Frustrating spins 1/2 on a cuboctahedron

All 12 sites have spin s = 1/2. H = Σ J Sᵢ·Sⱼ over 24 bonds:
J = 1 on 1–2, 1–6, 1–7, 2–3, 2–8, 3–5, 4–5, 4–9, 4–10, 5–11, 6–11, 7–8, 7–12, 8–9, 10–11, 10–12
J = x on 1–3, 2–9, 3–4, 5–6, 6–7, 8–12, 9–10, 11–12
As x rises from 0, bound the first point x* at which the ground state's total spin changes.

Bounds are rounded outwards (lower ones down, upper ones up), and the intercepts and slopes of the states' lines are rounded up.

Write H = A + xB. For x ≤ 0, Lieb–Mattis applies to the sublattices {1,3,4,8,11,12} and {2,5,6,7,9,10}, of spins 6×1/2 = 3 and 6×1/2 = 3, so S = 0. Let E be the lowest energy with S = 0, and F that of the other 6 sectors. Certified diagonalization (<0.1 s) gives, at x = 0:
S | multiplets | energy ≥ | slope ⟨B⟩ ≤
0 | 132 | −6.353 | 1.537
1 | 297 | −5.862 | 1.545
2 | 275 | −4.931 | 1.407
3 | 154 | −3.333 | 1.613
The 3 sectors left out have energy ≥ −1.343.

Split B into solvable pieces, with S(…) summing spins:
  S₃·S(1,4) ≥ −(1/2)×(1 + 1) = −1; likewise S₆·S(5,7), S₉·S(2,10) and S₁₂·S(8,11)
So B ≥ −4×1 = −4. By Weyl, F ≥ −5.862 − 4x while E's state at x = 0 gives E ≤ −6.352 + 1.537x, so x* ≥ 0.49/5.537 ≥ 0.0884.

E and F are concave, so they lie above their chords and below their states' lines ⟨A⟩ + x⟨B⟩. The spin holds while one of E's lines is under F's chords, and has changed once one of F's lines is under E's chords.
x = 2: E ≥ −9.157 with line −1.39 − 3.883x, and F ≥ −8.707 (S = 1) with line −0.968 − 3.869x.
  −6.352 + 1.537x minus F's chord is −0.49 at 0 and 5.429 at 2, so x* ≥ 2×0.49/5.919 ≥ 0.16.
x = 1: E ≥ −5.445 with line −3.629 − 1.814x, and F ≥ −5.063 (S = 1) with line −2.737 − 2.324x.
  −6.352 + 1.537x minus F's chord is −0.49 at 0 and 0.248 at 1, so x* ≥ 1×0.49/0.738 ≥ 0.66.
x = 0.5: E ≥ −5.676 with line −6.223 + 1.095x, and F ≥ −5.172 (S = 1) with line −5.746 + 1.15x.
  [0.5, 1] is safe: at worst, where two of E's lines meet at 2.594/2.909, −5.246 < −5.087.
  [1, 2] is safe: at worst, where two of E's lines meet at 2.239/2.069, −5.592 < −5.363.

So S = 0 for every x up to 2, and x* is larger, if it exists. Classical spins start to cant near 0.500. Further diagonalization finds a ground state with S = 0 at x = 3, 5 and 10.